Kerr modes with pair creation on a tetrahedron

The a are boson annihilation operators, with no limit on the numbers n = a†a. Enclose the lowest eigenvalue E₀ of
  (a) H = −2a₂†a₂ − 2a₃†a₃ − 2a₄†a₄ + 2a₁†²a₁² + 3a₂†²a₂² + 3a₃†²a₃² + 3a₄†²a₄² − (12a₁ + 12a₂ + 12a₃ + 12a₄ + 4a₁a₂ + 4a₁a₃ + 4a₁a₄ + 6a₂a₃ + 6a₂a₄ + 6a₃a₄ + h.c.)
  (b) H = −2a₁†a₁ − 2a₂†a₂ − 2a₃†a₃ − 2a₄†a₄ + a₁†²a₁² + a₂†²a₂² + a₃†²a₃² + a₄†²a₄² − (6a₁ + 6a₂ + 6a₃ + 6a₄ + 3a₁a₂ + 3a₁a₃ + 3a₁a₄ + 3a₂a₃ + 3a₂a₄ + 3a₃a₄ + h.c.)
  (c) H = −2a₁†a₁ − 2a₂†a₂ − 2a₃†a₃ − 2a₄†a₄ + a₁†²a₁² + a₂†²a₂² + a₃†²a₃² + a₄†²a₄² − (8a₁ + 8a₂ + 8a₃ + 8a₄ + 2a₁a₂ + 2a₁a₃ + 2a₁a₄ + 2a₂a₃ + 2a₂a₄ + 2a₃a₄ + h.c.)
  (d) H = 6a₁†a₁ + 6a₂†a₂ + 6a₃†a₃ + 6a₄†a₄ + a₁†²a₁² + a₂†²a₂² + a₃†²a₃² + a₄†²a₄² − (6a₁ + 6a₂ + 6a₃ + 6a₄ + 6a₁a₂ + 6a₁a₃ + 6a₁a₄ + 6a₂a₃ + 6a₂a₄ + 6a₃a₄ + h.c.)

(a) With |A|² = A†A, put each term that changes the n's into a square:
  4|a₁ − a₂†|² = 4 + 4a₁†a₁ + 4a₂†a₂ − (4a₁a₂ + h.c.)
  4|a₁ − a₃†|² = 4 + 4a₁†a₁ + 4a₃†a₃ − (4a₁a₃ + h.c.)
  4|a₁ − a₄†|² = 4 + 4a₁†a₁ + 4a₄†a₄ − (4a₁a₄ + h.c.)
  6|a₂ − a₃†|² = 6 + 6a₂†a₂ + 6a₃†a₃ − (6a₂a₃ + h.c.)
  6|a₂ − a₄†|² = 6 + 6a₂†a₂ + 6a₄†a₄ − (6a₂a₄ + h.c.)
  6|a₃ − a₄†|² = 6 + 6a₃†a₃ + 6a₄†a₄ − (6a₃a₄ + h.c.)
  6|−2 + a₁|² = 24 + 6a₁†a₁ − (12a₁ + h.c.)
  6|−2 + a₂|² = 24 + 6a₂†a₂ − (12a₂ + h.c.)
  6|−2 + a₃|² = 24 + 6a₃†a₃ − (12a₃ + h.c.)
  6|−2 + a₄|² = 24 + 6a₄†a₄ − (12a₄ + h.c.)
Since a†²a² = n(n − 1), what is left is −126 and a function of each whole number n:
  2n₁(n₁ − 1) − 18n₁ ≥ −50, at n₁ = 5
  3n₂(n₂ − 1) − 24n₂ ≥ −60, at n₂ = 4
  3n₃(n₃ − 1) − 24n₃ ≥ −60, at n₃ = 4
  3n₄(n₄ − 1) − 24n₄ ≥ −60, at n₄ = 4
The squares are nonnegative, so adding all this gives E₀ ≥ −356.

For an upper bound, take coherent states with α = (2, 2, 2, 2), which replace each a and a† by its α. Then ⟨H⟩ = −2·4 − 2·4 − 2·4 + 2·16 + 3·16 + 3·16 + 3·16 − 24·2 − 24·2 − 24·2 − 24·2 − 8·4 − 8·4 − 8·4 − 12·4 − 12·4 − 12·4 = −280.

Hence −356 ≤ E₀ ≤ −280, a gap of 27% of the trial energy's depth below the vacuum (at 0).

(b) Take
  3|a₁ − a₂†|² = 3 + 3a₁†a₁ + 3a₂†a₂ − (3a₁a₂ + h.c.)
  3|a₁ − a₃†|² = 3 + 3a₁†a₁ + 3a₃†a₃ − (3a₁a₃ + h.c.)
  3|a₁ − a₄†|² = 3 + 3a₁†a₁ + 3a₄†a₄ − (3a₁a₄ + h.c.)
  3|a₂ − a₃†|² = 3 + 3a₂†a₂ + 3a₃†a₃ − (3a₂a₃ + h.c.)
  3|a₂ − a₄†|² = 3 + 3a₂†a₂ + 3a₄†a₄ − (3a₂a₄ + h.c.)
  3|a₃ − a₄†|² = 3 + 3a₃†a₃ + 3a₄†a₄ − (3a₃a₄ + h.c.)
  2|−3 + a₁|² = 18 + 2a₁†a₁ − (6a₁ + h.c.)
  2|−3 + a₂|² = 18 + 2a₂†a₂ − (6a₂ + h.c.)
  2|−3 + a₃|² = 18 + 2a₃†a₃ − (6a₃ + h.c.)
  2|−3 + a₄|² = 18 + 2a₄†a₄ − (6a₄ + h.c.)
What is left is −90 and
  n₁(n₁ − 1) − 13n₁ ≥ −49, at n₁ = 7
  n₂(n₂ − 1) − 13n₂ ≥ −49, at n₂ = 7
  n₃(n₃ − 1) − 13n₃ ≥ −49, at n₃ = 7
  n₄(n₄ − 1) − 13n₄ ≥ −49, at n₄ = 7
So E₀ ≥ −286.

For an upper bound, take coherent states with α = (2.5, 2.5, 2.5, 2.5). Then ⟨H⟩ = −2·6.25 − 2·6.25 − 2·6.25 − 2·6.25 + 39.0625 + 39.0625 + 39.0625 + 39.0625 − 12·2.5 − 12·2.5 − 12·2.5 − 12·2.5 − 6·6.25 − 6·6.25 − 6·6.25 − 6·6.25 − 6·6.25 − 6·6.25 = −238.75.

Hence −286 ≤ E₀ ≤ −238.75, a gap of 20% of the trial energy's depth below the vacuum (at 0).

(c) Take
  2|a₁ − a₂†|² = 2 + 2a₁†a₁ + 2a₂†a₂ − (2a₁a₂ + h.c.)
  2|a₁ − a₃†|² = 2 + 2a₁†a₁ + 2a₃†a₃ − (2a₁a₃ + h.c.)
  2|a₁ − a₄†|² = 2 + 2a₁†a₁ + 2a₄†a₄ − (2a₁a₄ + h.c.)
  2|a₂ − a₃†|² = 2 + 2a₂†a₂ + 2a₃†a₃ − (2a₂a₃ + h.c.)
  2|a₂ − a₄†|² = 2 + 2a₂†a₂ + 2a₄†a₄ − (2a₂a₄ + h.c.)
  2|a₃ − a₄†|² = 2 + 2a₃†a₃ + 2a₄†a₄ − (2a₃a₄ + h.c.)
  (4/5)|−5 + 2a₁|² = 20 + (16/5)a₁†a₁ − (8a₁ + h.c.)
  (4/5)|−5 + 2a₂|² = 20 + (16/5)a₂†a₂ − (8a₂ + h.c.)
  (4/5)|−5 + 2a₃|² = 20 + (16/5)a₃†a₃ − (8a₃ + h.c.)
  (4/5)|−5 + 2a₄|² = 20 + (16/5)a₄†a₄ − (8a₄ + h.c.)
What is left is −92 and
  n₁(n₁ − 1) − (56/5)n₁ ≥ −186/5, at n₁ = 6
  n₂(n₂ − 1) − (56/5)n₂ ≥ −186/5, at n₂ = 6
  n₃(n₃ − 1) − (56/5)n₃ ≥ −186/5, at n₃ = 6
  n₄(n₄ − 1) − (56/5)n₄ ≥ −186/5, at n₄ = 6
So E₀ ≥ −1204/5 = −240.8.

For an upper bound, take coherent states with α = (2.5, 2.5, 2.5, 2.5). Then ⟨H⟩ = −2·6.25 − 2·6.25 − 2·6.25 − 2·6.25 + 39.0625 + 39.0625 + 39.0625 + 39.0625 − 16·2.5 − 16·2.5 − 16·2.5 − 16·2.5 − 4·6.25 − 4·6.25 − 4·6.25 − 4·6.25 − 4·6.25 − 4·6.25 = −203.75.

Hence −240.8 ≤ E₀ ≤ −203.75, a gap of 18% of the trial energy's depth below the vacuum (at 0).

(d) Take
  6|a₁ − a₂†|² = 6 + 6a₁†a₁ + 6a₂†a₂ − (6a₁a₂ + h.c.)
  6|a₁ − a₃†|² = 6 + 6a₁†a₁ + 6a₃†a₃ − (6a₁a₃ + h.c.)
  6|a₁ − a₄†|² = 6 + 6a₁†a₁ + 6a₄†a₄ − (6a₁a₄ + h.c.)
  6|a₂ − a₃†|² = 6 + 6a₂†a₂ + 6a₃†a₃ − (6a₂a₃ + h.c.)
  6|a₂ − a₄†|² = 6 + 6a₂†a₂ + 6a₄†a₄ − (6a₂a₄ + h.c.)
  6|a₃ − a₄†|² = 6 + 6a₃†a₃ + 6a₄†a₄ − (6a₃a₄ + h.c.)
  2|−3 + a₁|² = 18 + 2a₁†a₁ − (6a₁ + h.c.)
  2|−3 + a₂|² = 18 + 2a₂†a₂ − (6a₂ + h.c.)
  2|−3 + a₃|² = 18 + 2a₃†a₃ − (6a₃ + h.c.)
  2|−3 + a₄|² = 18 + 2a₄†a₄ − (6a₄ + h.c.)
What is left is −108 and
  n₁(n₁ − 1) − 14n₁ ≥ −56, at n₁ = 7
  n₂(n₂ − 1) − 14n₂ ≥ −56, at n₂ = 7
  n₃(n₃ − 1) − 14n₃ ≥ −56, at n₃ = 7
  n₄(n₄ − 1) − 14n₄ ≥ −56, at n₄ = 7
So E₀ ≥ −332.

For an upper bound, take coherent states with α = (2.5, 2.5, 2.5, 2.5). Then ⟨H⟩ = 6·6.25 + 6·6.25 + 6·6.25 + 6·6.25 + 39.0625 + 39.0625 + 39.0625 + 39.0625 − 12·2.5 − 12·2.5 − 12·2.5 − 12·2.5 − 12·6.25 − 12·6.25 − 12·6.25 − 12·6.25 − 12·6.25 − 12·6.25 = −263.75.

Hence −332 ≤ E₀ ≤ −263.75, a gap of 26% of the trial energy's depth below the vacuum (at 0).